Bosons with attraction between neighbours on the zigzag chain at filling 1/2

Each site of the infinite zigzag chain (short bonds join i to i + 1, and long bonds i to i + 2) holds any number of bosons, n = b†b. A site has 2 short bonds and 2 long bonds.
H = −Σ_short K_ij − ¼ Σ_long K_ij − Σ_short n_i n_j − ¼ Σ_long n_i n_j + Σ u_i, with K_ij = b_i†b_j + h.c. and u = 4n(n − 1).
Bound e, the lowest energy per site at mean density ⟨n⟩ = 1/2.

Bounds and percentage ranges are rounded outwards (lower ends down, upper ends up). Gaps and other percentages come from the printed numbers.

Anderson's bound writes H as a sum of overlapping cluster Hamiltonians h, each at least its lowest level. A chemical potential handles the density: replacing u by v = u + 2n shifts e by 1. Each h conserves N = Σ n, so small N can be diagonalized (levels at or near the minimum are rounded down, to certified floors). For the tail of large N, h is bounded by a sum of one-site floors, since ±K_ij ≤ n_i + n_j, and 2n_i n_j ≤ n_i² + n_j².
A short bond has h = −K₁₂ − n₁n₂ + 0.4(v₁ + v₂). On |1, 1⟩, |2, 0⟩ (symmetrized) it is [0.6, −2; −2, 4.8]. For N = 0…2 the lowest levels are 0, −0.20001, −0.20001. For whole n the floor is 1.1n² − 1.8n ≥ 1.5n − 2.2 on each end, so h ≥ 1.5N − 4.4, which is at least 0.1 from N = 3 on.
A long bond has 1/4 times the h of a short bond.
So e ≥ −1 − 0.20001 − 0.05001 ≥ −1.2501.

For the star of bonds around a site, let h be 0.51u + 1.08n at the centre, plus the mean of 0.39u + 0.86n − K − n n_centre over its 2 short neighbours, plus the mean of 0.1u + 0.2n − 0.25K − 0.25n n_centre over its 2 long neighbours. For N = 0…5 the lowest levels are 0, −0.0785, −0.11838, −0.1182, −0.067, 0.0922, and none is below 0.4199 from there to N = 9. For whole n the floor is 1.415n² − 2.21n ≥ 0.7n − 1.495 on the centre, 0.53n² − 0.85n ≥ 0.7n − 1.02 on each of 2 tips and 0.1375n² − 0.225n ≥ 0.7n − 1.5375 on each of 2 tips, so h ≥ 0.7N − 6.61, which is at least 0.39 from N = 10 on. The stars add up to H with u replaced by u + 2.14n, so e ≥ −1.07 − 0.11838 ≥ −1.1884.

Trial states bound e from above. The best Gutzwiller product of one-site states that was found has probabilities P(0), P(1), … ≈ 0.521, 0.459, 0.020, <0.001, … with |⟨b⟩| = 0.63. From its unrounded amplitudes, on-site energy 0.1682, neighbours' interaction −0.3125 and hopping −0.9893 give e ≤ −1.1336. Products of clusters of 2 sites, holding 1/2 of the short bonds, give −1.1394. Matrix-product states of bond dimension 2, 4, 8 and 12 give −1.1589, −1.1623, −1.1629 and −1.1630.

In the table, a cluster's bonds first have equal weights within a class, each with its share of its ends. Then each u, n, K_ij and n_i n_j gets its own weight. The chemical potential is optimized for every entry. Sectors up to the listed N (lower for a row's smaller clusters) are certified one by one, on symmetric states, which hold the lowest level by Perron–Frobenius. A double star is a bond and every bond that touches it. A star's rim is the bonds among its tips. 'With all neighbours' adds every adjacent site, and all bonds among them. An asterisk means that the tail's floor is reached, so a higher N could do better. Gaps from the reweighted bounds to −1.1630 are relative to T = 1.03, the size of the hopping energy in the matrix-product state.
clusters | sites | N ≤ | states in the largest sector | e ≥ (equal) | e ≥ (reweighted) | gap | seconds
bonds | 2, 2 | 24 | 13 | −1.2501 | −1.2501 | 8.5% | 0.5
triangles | 3 | 5 | 12 | −1.2054 | −1.2054 | 4.1% | 0.1
two triangles on one bond | 4 | 6 | 44 | −1.2046 | −1.2044 | 4.0% | 0.1
stars | 5 | 9 | 245 | −1.1886 | −1.1883 | 2.5% | 0.6
stars with their rims | 5 | 8 | 255 | −1.1862 | −1.1856 | 2.2% | 0.4
6 consecutive sites | 6 | 9 | 1001 | −1.1865 | −1.1847 | 2.1% | 0.7
double stars | 6, 7 | 15 | 27192 | −1.1820 | −1.1773 | 1.4% | 15
triangles with all neighbours | 7 | 12 | 9324 | −1.1783 | −1.1766 | 1.3% | 4
bonds with all neighbours | 6, 7 | 12 | 9324 | −1.1820 | −1.1766 | 1.3% | 6
8 consecutive sites | 8 | 14 | 58200 | −1.1789 | −1.1773 | 1.4% | 64
9 consecutive sites | 9 | 13 | 101850 | −1.1745 | −1.1723* | 0.90% | 72

For the 9 consecutive sites, leaving the weights of n, of u or of the bonds unoptimized gives −1.1724, −1.1725 or −1.1742. With all weights free, also making equivalent sites agree on every P(n) up to n = 4 adds nothing visible. Thus −1.1723 ≤ e ≤ −1.1630, and the Gutzwiller bound is too high by 2.8% to 3.8% of T.

With the hopping scaled by s, using reweighted triangles with all neighbours:
s | e ≥ | Gutzwiller e ≤ | its largest |⟨b⟩|
1/4 | −0.6421 | −0.4813 | 0.54
1/2 | −0.7022 | −0.6759 | 0.58
3/4 | −0.9196 | −0.8947 | 0.61
5/4 | −1.4451 | −1.3879 | 0.65
3/2 | −1.7219 (limited by the tail) | −1.6535 | 0.66
2 | −2.2927 | −2.2081 | 0.67
As e is concave in s, the true hopping energy at s = 1 is at least (−1.7219 + 1.163)/0.5 = −1.1178 and at most (−1.163 + 0.9196)/0.25 = −0.9736.